Pairing of 49 active electrons in shells on a sphere's surface: quasi-spin bounds

The model keeps six levels (l=0, l=1, l=2, l=3, l=4, l=5) at ε = 0, 1, 3, 6, 10, 15 (in model units), with room for 1, 3, 5, 7, 9, 11 time-reversed pairs. Of the 49 electrons, one in l=2 stays unpaired (seniority 1), and its fixed energy 3 is left out. With p_j pairs in level j, and S₊ = Σ S_j₊ creating a pair in any state,
H = 2 p₂ + 6 p₃ + 12 p₄ + 20 p₅ + 30 p₆ − G S₊S₋, G = 0.4.
Bound the lowest energy E in this sector.

Bounds are rounded outwards (lower ones down, upper ones up), and the terms that go into them to the safe side. Gaps come from the printed numbers, unless stated otherwise.

Blocking leaves Ω = 1, 3, 4, 7, 9, 11 places for 24 pairs. The levels are quasi-spins 1/2, 3/2, 2, 7/2, 9/2, 11/2, with S_j₊S_j₋ = p_j(Ω_j − p_j + 1). The Fermi sea p = (1, 3, 4, 7, 9, 0) gives E ≤ 294 − 0.4·(1·1 + 3·1 + 4·1 + 7·1 + 9·1) = 284.4. The total quasi-spin is ≤ 35/2, so its Casimir gives S₊S₋ ≤ 24·12 = 288 and E ≥ 294 − 0.4·288 = 178.8. The state φ that attains 288 fills each level to 24/35, and has energy (24/35)·624 − 115.2 ≤ 312.69.

Pair vibrations (RPA). Close the lowest five levels, with 24 pairs and energy 294. Let b = S_j₋/√Ω_j above and S_j₊/√Ω_j below. Then b†b is at most the number of excitations and [b, b†] ≤ 1, so Bogoliubov's sum of squares for true bosons, if stable, still bounds H from below. Give the bosons the coupling 0.2, and bound the other 0.2 of G by the Casimir. The modes solve
1/z + 3/(z − 2) + 4/(z − 6) + 7/(z − 12) + 9/(z − 20) + 11/(30 − z) = 1/0.2.
At z = 24.239 the left side is at most 0.04126 + 0.13490 + 0.21932 + 0.57195 + 2.12315 + 1.90940 < 1/0.2, so this chemical potential is stable, and the roots below that are ≤ 0.126, 2.457, 6.698, 13.448 and 24.239. Their shifts from the closed levels give the zero-point energy, so E ≥ 294 − (0.126 − 0) − (2.457 − 2) − (6.698 − 6) − (13.448 − 12) − (24.239 − 20) − 0.2·288 ≥ 229.43.

Barta. No off-diagonal element of H is positive, so E is at least the least local energy Hψ/ψ of any ψ > 0. With the amplitude Π x_j^p_j on each placement of the 24 pairs, Hψ/ψ = Σ 2ε_j p_j − G[24 + (Σ p_j/x_j)(Σ (Ω_j − p_j) x_j)]. For x = 1, 0.94, 0.83, 0.68, 0.47, 0.2, the five lowest of the 1,454 fillings p and the highest are
(1, 3, 4, 7, 9, 0): 294 − 0.4·(24 + 38.454·2.2) ≥ 250.56
(1, 3, 4, 5, 0, 11): 420 − 0.4·(24 + 71.364·5.59) ≥ 250.83
(1, 3, 4, 4, 1, 11): 428 − 0.4·(24 + 72.021·5.8) ≥ 251.31
(1, 3, 4, 3, 2, 11): 436 − 0.4·(24 + 72.678·6.01) ≥ 251.68
(1, 3, 3, 6, 0, 11): 426 − 0.4·(24 + 71.63·5.74) ≥ 251.93
(0, 0, 3, 7, 9, 5): 432 − 0.4·(24 + 58.058·5.85) ≥ 286.54
So E ≥ 250.56.

Two-level pieces. Write H as a sum of five pieces, each with one step of the spectrum and a share of G, so that E is at least the sum of their minima. With q pairs above level k, a piece is tridiagonal in q, for two quasi-spins that Perron–Frobenius makes maximal.
k | piece | quasi-spins | q | lowest ≥
1 | 2 q − 0.004 S₊S₋ | 1/2, 17 | 23 to 24 | 44.889
2 | 4 q − 0.004 S₊S₋ | 2, 31/2 | 20 to 24 | 79.020
3 | 6 q − 0.004 S₊S₋ | 4, 27/2 | 16 to 24 | 95.196
4 | 8 q − 0.144 S₊S₋ | 15/2, 10 | 9 to 20 | 48.956
5 | 10 q − 0.244 S₊S₋ | 12, 11/2 | 0 to 11 | −16.904
Piece 1 has diagonal (44.892, 46.944) and off-diagonal −0.004·(√264). Shifted by −44.889, its pivots are 0.00300, 0.65 > 0.
Piece 2 has diagonal (79.024, 83.052, 87.096, 91.156, 95.232) and off-diagonal −0.004·(√924, √1320, √1242, √768). Shifted by −79.020, its pivots are 0.00400, 0.336, 8.01, 12.1, 16 > 0.
Summing all five, E ≥ 251.15.

Cauchy–Schwarz. Here the hole ordering S₊S₋ = S₋S₊ + 13 does better. With weights w = 0.015, 0.048, 0.076, 0.177, 0.287, 0.397 of sum 1, S₋S₊ ≤ Σ S_j₋S_j₊/w_j, so H ≥ Σ f_j(p_j) − 5.2 with convex f_j:
f₁ = −(0.4/0.015)(p + 1)(1 − p), increments 26.67
f₂ = 2 p − (0.4/0.048)(p + 1)(3 − p), increments −6.33, 10.33, 27.00
f₃ = 6 p − (0.4/0.076)(p + 1)(4 − p), increments −4.53, 6.00, 16.53, 27.05
f₄ = 12 p − (0.4/0.177)(p + 1)(7 − p), increments 0.70, 5.22, 9.74, 14.26, 18.78, 23.30, 27.82
f₅ = 20 p − (0.4/0.287)(p + 1)(9 − p), increments 10.24, 13.03, 15.82, 18.61, …, 32.54
f₆ = 30 p − (0.4/0.397)(p + 1)(11 − p), increments 20.93, 22.95, 24.96, 26.98, …, 41.08
The 24 smallest increments end at 27.00 (next: 27.05) and give p = (1, 3, 3, 6, 7, 4), so E ≥ 0 + 6 − 3.053 + 56.18 + 117.7 + 84.735 − 5.2 ≥ 256.36.

The projected BCS state (S₁₊ + 0.93 S₂₊ + 0.79 S₃₊ + 0.59 S₄₊ + 0.34 S₅₊ + 0.13 S₆₊)²⁴|blocked⟩/24! has a squared norm of about 9.08×10⁻¹¹, the t²⁴ coefficient of (1 + t) (1 + 0.8649 t)³ (1 + 0.6241 t)⁴ (1 + 0.3481 t)⁷ (1 + 0.1156 t)⁹ (1 + 0.0169 t)¹¹. It has ⟨p⟩ ≈ 0.966, 2.88, 3.78, 6.34, 6.81, 3.22 and, from unrounded values, Σ 2ε_j⟨p_j⟩ ≤ 337.2988 and ⟨S₊S₋⟩ ≥ 185.055, so E ≤ 337.2988 − 0.4·185.055 ≤ 263.277. Barta's least and greatest local energies Hψ/ψ for a converged ψ > 0 (1,454 components, 50 ms) give 263.177 ≤ E ≤ 263.178, with ⟨p⟩ ≈ 0.965, 2.88, 3.78, 6.34, 6.80, 3.23. That upper bound is a gain of 21.222 on the sea, of which this projected state misses 0.47%.

The column G = 0.4 gives the gap from each lower bound above to 263.178, as a share of that gain. The other two use their own gains, and retuned, unrounded bounds.
method | G = 0.1 | G = 0.4 | G = 1.6 | time
Casimir | 11296% | 398% | 40% | <1 ms
bosons | 3.0% | 159% | 23% | 0.2 s
Barta | 784% | 59% | 1.7% | 0.1 s
two-level pieces | 79% | 57% | 2.4% | 0.2 s
Cauchy–Schwarz | 0.36% | 32% | 21% | 0.1 s